Proving the ground-state spin of a ligand-bridged pair of spin-1 ions, with a hole as the crystal field varies

The cluster has five orbitals and five electrons, with model parameters in eV:
- ions A and B: orbitals d₁ and d₂ at ε = −4.4; U = 4, J = 0.8
- ligand L: orbital p at ε = 0; no interaction
Each atom has Σ εᵢnᵢ + U Σ nᵢ↑nᵢ↓, plus Kanamori's (U − 5J/2)nᵢnⱼ − 2J Sᵢ·Sⱼ + J(c†ᵢ↑c†ᵢ↓cⱼ↓cⱼ↑ + h.c.) for each pair of its orbitals. The hopping −t Σσ (c†ᵢσ cⱼσ + h.c.) has t = 1 for A(d₁)–L(p) and B(d₁)–L(p).

Let H(λ) be this Hamiltonian with λ eV added to the levels of A(d₁) and B(d₁). E(S) is the finite model's lowest energy with five electrons and total spin S. Which spin is lowest at each point of 1.5 ≤ λ ≤ 4?

Lower bounds are rounded down (after a tiny safety margin that can shift even round values), intervals where the spin is proved are rounded inwards, and those that contain a crossing outwards. Percentages come from the printed intervals.

Values on a grid prove nothing in between, but each E is a minimum of functions linear in λ, and so is concave. It therefore lies above the chord through any two lower bounds, between their points, and below the straight line ⟨H(λ)⟩ of any one trial state, whose slope is that state's occupation of the raised orbitals. The lower bounds below come from verified Cholesky factorizations (the numbers of multiplets are 75 for S = 1/2 and 24 for S = 3/2; 0.07 s in all), and the lines from the lowest state at each point, rounded upwards.

λ | E(1/2) ≥ | line above E(1/2) | E(3/2) ≥ | line above E(3/2) | other spins ≥
1.5 | −12.8241 | −15.555 + 1.8207λ | −13.0167 | −15.7544 + 1.8252λ | −11.4001
2 | −11.9362 | −15.396 + 1.73λ | −12.1255 | −15.6026 + 1.7386λ | −10.4001
2.32 | −11.5403 | −13.3307 + 0.7718λ | −11.5784 | −15.4774 + 1.6807λ | −9.7601
2.5 | −11.4059 | −13.2103 + 0.7219λ | −11.2789 | −15.3976 + 1.6476λ | −9.4001
4 | −10.5971 | −12.1303 + 0.3834λ | −9.0100 | −14.5566 + 1.3867λ | −6.4001

The lines above E(1/2) from λ = 2.5 and 4 meet at λ ≈ 3.19055, at a height of −10.9070. The nearest rival chord, under E(3/2), is at −10.2344 there and clears both ends too, so S = 1/2 on that whole interval. Between λ = 2.32 and 2.5, the chord under E(1/2) minus the line −15.4774 + 1.6807λ above E(3/2) goes from 0.037876 to −0.13025, which gives S = 3/2 from 2.32 up to 2.3605. Between λ = 2.5 and 2.32, the chord under E(3/2) minus the line −13.2103 + 0.7219λ above E(1/2) goes from 0.12665 to −0.042908, which gives S = 1/2 from 2.5 down to 2.366. The points were chosen one at a time, each near the middle of a long stretch that was still open. Using every interval's chords and the lines from its two ends, they decide this much:

point added | proved | share of the range left open
1.5 and 4 | S = 3/2 on (1.5, 1.7); S = 1/2 on (2.7, 4) | 40%
2 | S = 3/2 on (1.5, 2.17); S = 1/2 on (2.65, 4) | 19%
2.5 | S = 3/2 on (1.5, 2.28); S = 1/2 on (2.37, 4) | 3.6%
2.32 | S = 3/2 on (1.5, 2.3605); S = 1/2 on (2.363, 4) | 0.10%

The quartet and the doublet cross somewhere in 2.3605 ≤ λ ≤ 2.3630. At λ = 2.32 their lines' slopes are 1.6807 and 0.7718, so raising λ favours the doublet.